Entropy of ternary arrays with restricted plaquette sums

Each site of the infinite square lattice holds 0, 1 or 2, and every 2×2 block must sum to 0, 1 or 2. All such arrays have weight 1. Bound κ = lim Z^(1/N), where Z sums these weights on a rectangle of N sites with free boundaries. The entropy per site is ln κ.

Bounds are rounded outwards (lower ones down, upper ones up), and the gaps between them come from the printed numbers.

Let λₙ and μₙ be the growth factors of Z per row on an open strip and on a cylinder, with rows of n sites. Building Z column by column instead uses a matrix S that is symmetric, because the weights are mirror symmetric. Rayleigh's principle for S, with half of a strip as trial vector, gives κ^(n−m) ≥ λₙ/λₘ for odd m < n, and tr Sⁿ gives κⁿ ≤ μₙ for even n (Calkin–Wilf).

Each growth factor is the top eigenvalue of a transfer matrix T. Rows equivalent under spatial symmetry form one class, as do those joined by a slash, which continue alike. Entry (i, j) sums the weights of all rows of class j that can follow one of class i. Rows that are forbidden, or that nothing can follow, are left out.

Strip of 1, on 0, 1, 2: T = [1 1 1; 1 1 1; 1 1 1], so λ₁ = 3.
Strip of 2, on 00, 01, 02/11: T = [1 2 3; 1 2 0; 1 0 0] has the characteristic factor x³ − 3x² − 3x + 6, so λ₂ ≈ 3.3615. Closing it changes nothing, so μ₂ = λ₂.
Strip of 3, on 000, 001, 002, 010/101, 011/102, 020/111/202: T = [1 2 2 2 4 3; 1 2 1 2 2 0; 1 1 1 0 0 0; 1 2 0 2 0 0; 1 1 0 0 0 0; 1 0 0 0 0 0] maps (55, 42, 19, 34, 16, 9) to (336, 258, 116, 207, 97, 55), so 97/16 ≤ λ₃ ≤ 258/42. Numerically, λ₃ ≈ 6.1111.
Cylinder of 3, on 000, 001, 002/111, 011: T = [1 3 4 3; 1 3 0 1; 1 0 0 0; 1 1 0 0] has the characteristic factor x⁴ − 4x³ − 8x² + 16x + 4, so μ₃ ≈ 4.9310.
Strip of 4, on 0000, 0001, 0002, 0010, 0011, 0020, 0101, 0102/1002/1011, 0110, 0111/0201, 0202/1102/1111/2002, 1001: T = [1 2 2 2 2 2 2 6 1 4 6 1; 1 2 1 2 1 1 2 3 1 2 0 1; 1 1 1 1 1 1 0 0 0 0 0 0; 1 2 1 2 1 0 2 3 0 0 0 1; 1 1 1 1 1 0 0 0 0 0 0 0; 1 1 1 0 0 0 0 0 0 0 0 0; 1 2 0 2 0 0 2 0 0 0 0 1; 1 1 0 1 0 0 0 0 0 0 0 0; 1 2 0 0 0 0 0 0 0 0 0 1; 1 1 0 0 0 0 0 0 0 0 0 0; 1 0 0 0 0 0 0 0 0 0 0 0; 1 2 0 2 0 0 2 0 1 0 0 1] maps (30, 23, 10, 20, 9, 6, 16, 7, 9, 5, 3, 17) to (304, 230, 98, 205, 92, 63, 165, 73, 93, 53, 30, 174), so 98/10 ≤ λ₄ ≤ 53/5. Numerically, λ₄ ≈ 10.178.
Cylinder of 4, on 0000, 0001, 0002, 0011, 0101, 0102/0111, 0202/1111: T = [1 4 4 4 2 8 3; 1 4 1 2 2 2 0; 1 1 1 0 0 0 0; 1 2 0 1 0 0 0; 1 4 0 0 2 0 0; 1 1 0 0 0 0 0; 1 0 0 0 0 0 0] maps (36, 25, 8, 11, 20, 7, 4) to (320, 220, 69, 97, 176, 61, 36), so 69/8 ≤ μ₄ ≤ 36/4. Numerically, μ₄ ≈ 8.8100.

Each eigenvalue lies between a Rayleigh quotient and the largest ratio (Tv)ᵢ/vᵢ of a positive vector (Collatz–Wielandt), and what follows uses those enclosures unrounded, or the exact values. The table takes the best m, and gives the least gap so far in ln κ over the entropy, Δ ≈ 0.539 per site.
n | m | κ ≥ | κ ≤ | gap/Δ | time
2 | 1 | 1.1204 | 1.8335 | 91% | <0.01 s
3 | 1 | 1.4272 | – | 46% | <0.01 s
4 | 3 | 1.6654 | 1.7229 | 6.3% | <0.01 s
5 | 3 | 1.7006 | – | 2.4% | <0.01 s
6 | 5 | 1.7048 | 1.7159 | 1.2% | <0.01 s
7 | 5 | 1.7122 | – | 0.40% | <0.01 s
8 | 7 | 1.7130 | 1.7153 | 0.25% | 0.04 s
9 | 7 | 1.71452 | – | 0.084% | 0.03 s
10 | 9 | 1.71468 | 1.71513 | 0.049% | 0.6 s
11 | 9 | 1.71499 | – | 0.015% | 0.4 s
12 | 11 | 1.715023 | 1.715116 | 0.010% | 7 s

Parity matters here: λ₃/λ₂ = 1.818 exceeds κ and μ₃^(1/3) = 1.702 is below κ.

Altogether 0.539426 ≤ ln κ ≤ 0.539481. With activities exp(∓0.02) for state 2, μ₁₂ gives κ ≤ 1.714484 and κ ≤ 1.715761. By convexity, with κ ≥ 1.715023, its share ρ of the sites obeys 0.0157 ≤ ρ ≤ 0.0216.